Two electrons in a triple well, in one dimension

Two electrons (ħ = m = 1) move in the continuum on the whole line, in the potential v(x) = −2/cosh²(x + 3) − 2.5/cosh²(x) − 2/cosh²(x − 3). They have the softened Coulomb repulsion w(r) = 2/√(r² + 0.0625). E is the lowest singlet, and E′ the lowest triplet.

Bounds, including those on v, orbital energies and Onsager's cost, are rounded outwards (lower ones down, upper ones up). Gaps come from the printed numbers.

Cutting the line at ±9 with Neumann conditions can only lower E, and v ≥ −0.001 outside. With one or two electrons out there, their repulsion dropped and the rest bounded as below, the energy is at least −1.702 − 0.001 = −1.703 or −2 × 0.001 = −0.002. So a lower bound for |x| < 9 holds on the whole line, up to −1.703.

Inside the cuts, orbitals 1 to 7 have energies of at least −1.702, −1.291, −1.243, −0.480, −0.150, 0.009, 0.068. Dropping w gives E ≥ −2 × 1.702 = −3.404.

Onsager: w is positive definite, so the two electrons with countercharges 0.3, 0.4 and 0.3 at −3, 0 and 3 have energy ≥ 0, self-terms included. In place of their repulsion, v gains 0.3w(|x + 3|) + 0.4w(|x|) + 0.3w(|x − 3|), at a cost of ½(2 + 0.3² + 0.4² + 0.3²)w(0) + 0.24w(3) + 0.09w(6) ≤ 9.550. The new levels inside the cuts give E ≥ 2 × 0.147 − 9.550 = −9.256, worse than dropping w.

A preliminary trial state gives E ≤ −2.34. Bazley's inequality w ≥ P[P(w + c)⁻¹P]⁻¹P − c holds for any projection P and shift c > 0. If P keeps the orbital products with energy under the cutoff −2.34 + c, all others stay at or above −2.34, and a finite matrix gives the bound. For the orbitals (1,1) alone, ⟨w⟩ ≈ 3.438 would become 1/0.35327 − 0.5 ≈ 2.331 at c = 0.5. The cutoff −1.84 keeps eight singlets and gives −2.343. The best trial state's main configurations in the first eight orbitals have these uncertified weights.
orbitals | energy | in that matrix's lowest state | in the best trial state (hard-wall orbitals)
(1,3) | −1.702 − 1.243 = −2.945 | 0.6638 | 0.6604
(2,2) | −2 × 1.291 = −2.582 | 0.1996 | 0.2007
(1,1) | −2 × 1.702 = −3.404 | 0.0914 | 0.0893
(3,3) | −2 × 1.243 = −2.486 | 0.0380 | 0.0392
(1,5) | −1.702 − 0.150 = −1.852 | 0.0072 | 0.0076
(2,4) | −1.291 − 0.480 = −1.771 | left out | 0.0019
(1,7) | −1.702 + 0.068 = −1.634 | left out | 0.0004
all others | – | under 0.0005 | 0.0005

Rayleigh–Ritz with walls at ±9 gives upper bounds, and gaps are relative to w's effect, 1.06.
c | cutoff | Neumann states | lower | upper | gap | time
0.5 | −1.84 | 8 | −2.3424 | −2.3358 | 0.62% | 60 ms
1.5 | −0.84 | 25 | −2.34138 | −2.34109 | 0.027% | 70 ms
3 | 0.66 | 63 | −2.341314 | −2.341241 | 0.0069% | 60 ms
10 | 7.66 | 257 | −2.341292 | −2.341276 | 0.0015% | 0.15 s
So −2.341292 ≤ E ≤ −2.341276. The trial state has ⟨w⟩ ≈ 0.541 and largest natural occupations 1.372, 0.406, 0.222, under 0.001, with 0.685, 0.630 and 0.685 electrons nearest to x = −3, 0 and 3.

The same method encloses the other state.
state | bound without w (inside the cuts) | main orbitals and weight | lower | upper | minus E
lowest triplet | −2.993 | (1,2), 77% | −2.3401572 | −2.3401534 | [0.0011188, 0.0011386]

Other repulsions give:
w | E | E′ − E
0.2/√(r² + 0.0625) | [−3.09733, −3.09720] | [0.18040, 0.18054]
0.5/√(r² + 0.0625) | [−2.85138, −2.85127] | [0.04283, 0.04296]
1/√(r² + 0.0625) | [−2.64837, −2.64832] | [0.00971, 0.00978]
3/√(r² + 0.0625) | [−2.10169, −2.10168] | [0.00011, 0.00013]